Frustrating spins 1 and 3/2 on an 8-site fragment of the face-centred cubic lattice

Sites 1, 3, 5, 7, 8 have spin s = 3/2; sites 2, 4, 6 have spin s = 1. H = Σ J Sᵢ·Sⱼ over 14 bonds:
J = 1 on 1–5, 2–5, 3–7, 4–5, 4–7, 5–8, 6–7, 7–8
J = x on 1–2, 1–3, 1–4, 3–4, 3–6, 5–7
As x rises from 0, bound the first point x* at which the ground state's total spin changes.

Bounds are rounded outwards (lower ones down, upper ones up), and the intercepts and slopes of the states' lines are rounded up. Percentages come from the printed bounds.

Write H = A + xB. For x ≤ 0, Lieb–Mattis applies to the sublattices {1,2,3,4,6,8} and {5,7}, of spins 3×3/2 + 3×1 = 15/2 and 2×3/2 = 3, so S = 9/2. Let E be the lowest energy with S = 9/2, and F that of the other 10 sectors. Certified diagonalization (0.6 s) gives, at x = 0:
S | multiplets | energy ≥ | slope ⟨B⟩ ≤
1/2 | 388 | −14.069 | 1.358
3/2 | 664 | −15.125 | 2.719
5/2 | 766 | −16.085 | 4.614
7/2 | 702 | −16.976 | 7.004
9/2 | 535 | −17.812 | 9.872
11/2 | 343 | −14.094 | 10.042
13/2 | 184 | −9.736 | 10.103
15/2 | 81 | −4.686 | 10.182
The 3 sectors left out have energy ≥ 1.090.

Split B into solvable pieces, with S(…) summing spins:
  0.5 S(1,3,4)² ≥ 0
  S₁·S₂ ≥ −1×(3/2 + 1) = −2.5; likewise S₃·S₆
  S₅·S₇ ≥ −(3/2)×(3/2 + 1) = −3.75
Subtract the squares' s(s+1) terms, 1×3.75 + 0.5×2 = 4.75. So B ≥ −2×2.5 − 3.75 − 4.75 = −13.5. By Weyl, F ≥ −16.976 − 13.5x while E's state at x = 0 gives E ≤ −17.811 + 9.872x, so x* ≥ 0.835/23.372 ≥ 0.0357.

E and F are concave, so they lie above their chords and below their states' lines ⟨A⟩ + x⟨B⟩. The spin holds while one of E's lines is under F's chords, and has changed once one of F's lines is under E's chords. A coarse scan first finds the spin changed at x = 0.5, so start there.
x = 0.5: E ≥ −13.241 with line −16.946 + 7.413x, and F ≥ −15.449 (S = 5/2) with line −15.009 − 0.879x.
  −17.811 + 9.872x minus F's chord is −0.835 at 0 and 2.574 at 0.5, so x* ≥ 0.5×0.835/3.409 ≥ 0.12.
  −15.009 − 0.879x minus E's chord is 2.803 at 0 and −2.2075 at 0.5, so x* ≤ 0.5×2.803/5.0105 ≤ 0.28.
x = 0.2: E ≥ −15.87 with line −17.77 + 9.505x, and F ≥ −15.838 (S = 7/2) with line −16.76 + 4.614x.
  [0, 0.2] is safe: at worst, at 0.2, −15.869 < −15.838.
  −17.77 + 9.505x minus F's chord is −0.031 at 0.2 and 2.4315 at 0.5, so x* ≥ 0.2 + 0.3×0.031/2.4625 ≥ 0.2037.
  −16.76 + 4.614x minus E's chord is 0.0328 at 0.2 and −1.212 at 0.5, so x* ≤ 0.2 + 0.3×0.0328/1.2448 ≤ 0.2080.
x = 0.21: E ≥ −15.7744 with line −17.7645 + 9.4769x, and F ≥ −15.7917 (S = 7/2) with line −16.7449 + 4.5397x.
  −17.7645 + 9.4769x minus F's chord is −0.03112 at 0.2 and 0.017349 at 0.21, so x* ≥ 0.2 + 0.01×0.03112/0.048469 ≥ 0.2064.
  −16.7449 + 4.5397x minus E's chord is 0.03304 at 0.2 and −0.017163 at 0.21, so x* ≤ 0.2 + 0.01×0.03304/0.050203 ≤ 0.2066.

So 0.2064 ≤ x* ≤ 0.2066. The width is 0.097% of the lower end, and Weyl's bound reached 17% of that end. To first order in x, S = 7/2 would cross at (−16.976 + 17.812)/(9.872 − 7.004) ≈ 0.291. Classical spins start to cant near 0.191. Further diagonalization finds a ground state with S = 7/2 at x = 0.207; S = 5/2 at x = 0.5; S = 3/2 at x = 1, 1.5, 2, 3, 5 and 10.